A bulk exciton with Rashba coupling in both bands

In effective atomic units, H = ½p² + 0.75(σ_xp_y − σ_yp_x) − 0.2(τ_xp_y − τ_yp_x) − 1/r describes the relative motion at zero total momentum, with Pauli matrices σ and τ for the two carriers and no exchange. Enclose E, the lowest level with J_z = L_z + (σ_z + τ_z)/2 = 1 and even parity in z, in the 3D continuum.

Bounds are rounded outwards (lower ones down, upper ones up). Gaps and percentages come from the printed numbers.

Without the attraction, H₀ has the lowest band ½p² − √((0.95p_y)² + (0.95p_x)²). Its minimum is at |p| = 0.95, where the energy is E₀ = −0.95²/2 = −0.45125.

Absorbing the coupling into a matrix gauge field costs at most (0.9025 + 0.9025)/2, so the diamagnetic inequality gives E ≥ −0.5 − 0.9025 = −1.4025. Giving 0.255p² to the attraction puts its lowest level in this sector, n = 1, at −0.5/0.51. Then the band of H₀ − 0.255p² starts at −0.95²/0.98 = −361/392. Together, E ≥ −1.9014. From above, the trial function e^(−λr) with nℓ, m, spin = 1s, 0, ↑↑ has ⟨H⟩ = 0.5λ² − λ, and λ = 1 gives E ≤ −0.5.

To prove E ≥ ε, show that H − ε has no negative eigenvalue. For a share t of the kinetic energy, write H − ε = [t(p² + λ²)/2 − 1/r] + W. The bracket is diagonal in the Sturmians, which are Coulomb functions with the common exponent λ and ⟨1/r⟩ = 1. Its entries are tλn − 1, with n = radial nodes + ℓ + 1, so only the first few are negative. If W ≥ 0, then W ≥ WP(PWP)⁻¹PW for any projector P (Aronszajn), and with P on a few Sturmians that leaves a finite matrix. For one function φ, with w = ⟨s, Wφ⟩ on each Sturmian s, the determinant changes sign, so that one negative eigenvalue is lifted, if ⟨φ, Wφ⟩ + Σw²/(tλn − 1) < 0. Sturmians left out of a table have w = 0.

Take t = 0.45, λ = 1.5 and ε = −1.33. Then the band of H₀ − 0.225p² starts at −0.95²/1.1 = −361/440. That is at least ε + tλ²/2 = −0.82375, so W ≥ 0. For the single Sturmian φ with nℓ, m, spin = 1s, 0, ↑↑,
  Wφ = [0.825/r + 0.205 + 0.75(σ_xp_y − σ_yp_x) − 0.2(τ_xp_y − τ_yp_x)]φ.
The table has each operator's element between s and φ at λ = 1. By scaling, w is their sum with the weights 0.205/1.5 ≈ 0.13667, 0.75 and −0.2, plus 0.825 for s = φ.
s (nℓ, m, spin) | overlap | σ_xp_y − σ_yp_x | τ_xp_y − τ_yp_x | w | tλn − 1 | w²/(tλn − 1)
1s, 0, ↑↑ | 1 | 0 | 0 | 0.9617 | −0.325 | −2.846
2s, 0, ↑↑ | −√2/2 | 0 | 0 | −0.09664 | 0.35 | 0.02668
2p, 1, ↑↓ | 0 | 0 | −1 | 0.2000 | 0.35 | 0.1143
2p, 1, ↓↑ | 0 | −1 | 0 | −0.7500 | 0.35 | 1.607
The last column and ⟨φ, Wφ⟩ = 0.9617 add up to −0.14 < 0. That lifts the bracket's only negative entry, so E ≥ −1.33.

A mixture φ = Σ c·s does better, at t = 0.36, λ = 1.5 and ε = −1.123. Then the band of H₀ − 0.18p² starts at −0.95²/1.28 = −361/512. That covers ε + tλ²/2 = −0.718. With ⟨X⟩ for ⟨s, Xφ⟩ at λ = 1.5,
  w = ⟨s, Wφ⟩ = 0.96·n·c − 0.002⟨1⟩ + 0.75⟨σ_xp_y − σ_yp_x⟩ − 0.2⟨τ_xp_y − τ_yp_x⟩.
s (nℓ, m, spin) | c | ⟨1⟩ | ⟨σ_xp_y − σ_yp_x⟩ | ⟨τ_xp_y − τ_yp_x⟩ | w | tλn − 1 | w²/(tλn − 1)
1s, 0, ↑↑ | 20 | 13.333 | −7.0000 | 2.0000 | 13.523 | −0.46 | −397.55
2s, 0, ↑↑ | 0 | −9.4281 | 0 | 0 | 0.018856 | 0.08 | 0.00444
2p, 1, ↑↓ | −2 | −2.6667 | 0 | −20.000 | 0.16533 | 0.08 | 0.342
2p, 1, ↓↑ | 7 | 9.3333 | −20.000 | 0 | −1.5787 | 0.08 | 31.154
3s, 0, ↑↑ | 0 | 0 | 4.0415 | −1.1547 | 3.2621 | 0.62 | 17.163
3p, 1, ↑↓ | 0 | 1.3333 | 0 | 0 | −0.0026666 | 0.62 | 1.15e-5
3p, 1, ↓↑ | 0 | −4.6667 | 0 | 0 | 0.0093334 | 0.62 | 1.41e-4
3d, 2, ↓↓ | 0 | 0 | 4.0000 | −14.000 | 5.8000 | 0.62 | 54.258
3d, 0, ↑↑ | 0 | 0 | −5.7155 | 1.6330 | −4.6132 | 0.62 | 34.325
Here Σ cw = 259.1 and the last column sums to −260.3. Their total is negative, so E ≥ −1.123.

Now P takes all Sturmians with n ≤ N. The upper bound is Rayleigh–Ritz's in the same shells, with its own λ, and both are checked in interval arithmetic.
N | functions | λ | t | lower | upper | gap/binding | seconds, given λ
1 | 1 | 1.6 | 0.42 | −1.32 | −0.50 | 1.4 | 0.008
2 | 4 | 1.5 | 0.36 | −1.113 | −0.91 | 0.34 | 0.007
3 | 9 | 1.5 | 0.336 | −1.060 | −1.017 | 0.073 | 0.009
5 | 25 | 1.5 | 0.329 | −1.04275 | −1.0410 | 0.0030 | 0.01
7 | 49 | 1.5 | 0.328 | −1.042121 | −1.042061 | 1.0e-4 | 0.02
10 | 100 | 1.5 | 0.328 | −1.04210012 | −1.04209979 | 5.6e-7 | 0.03
The binding energy obeys 0.59084979 ≤ E₀ − E ≤ 0.59085012, and relative gaps use its lower end. The earlier lower bounds fall short of the best upper one by 61% (diamagnetic inequality), 145% (shared kinetic energy), 49% (one-function projection) and 14% (mixture).

Perturbation theory from −1/2 adds −0.6025 (ℓ = 1) at second order. Its total, −1.1025, is below the best lower bound by 10% of the binding energy.

Keeping only the lowest angular momenta, at N = 7 and the same λ, with t searched afresh:
max ℓ | its weight in ψ at N = 10 (uncertified) | lower | upper
0 | 0.5195 | −1.33 | −0.49
1 | 0.3613 | −1.111 | −0.93
2 | 0.1027 | −1.057 | −1.026
3 | 0.0131 | −1.0448 | −1.0385
4 | 0.0029 | −1.04251 | −1.04155

The best Ritz function's moments (uncertified), with the first trial's in brackets, are ⟨1/r⟩ ≈ 1.05 (1.00), ⟨r⟩ ≈ 1.41 (1.50), ⟨σ_xp_y − σ_yp_x⟩ ≈ −1.14 (0), ⟨τ_xp_y − τ_yp_x⟩ ≈ 0.904 (0), ⟨σ_z⟩ ≈ 0.300 (1.00) and ⟨σ·τ⟩ ≈ −0.403 (1.00).

Other levels, bounded the same way:
sector | level | lower | upper | level − E ≥ | ≤
J_z = 0, even mirror parity, even in z | 1 | −0.75389 | −0.75388 | 0.28820 | 0.28823
J_z = 0, odd mirror parity, even in z | 1 | −1.16170 | −1.16166 | −0.11961 | −0.11955
J_z = 2, even in z | 1 | −0.74411 | −0.74408 | 0.29798 | 0.29803

The sector's lowest level of H + g(σ_xp_y − σ_yp_x) is concave in g, and its slope is the mean ⟨σ_xp_y − σ_yp_x⟩. So the chords between lower bounds at ±g and E ≤ −1.04209979 enclose that mean.
g | lower at g | lower at −g | mean ≥ | ≤
0.2 | −1.29023615 | −0.83416138 | −1.25 | −1.03
0.02 | −1.06514500 | −1.01945509 | −1.153 | −1.132
0.002 | −1.04438668 | −1.03981761 | −1.1435 | −1.1410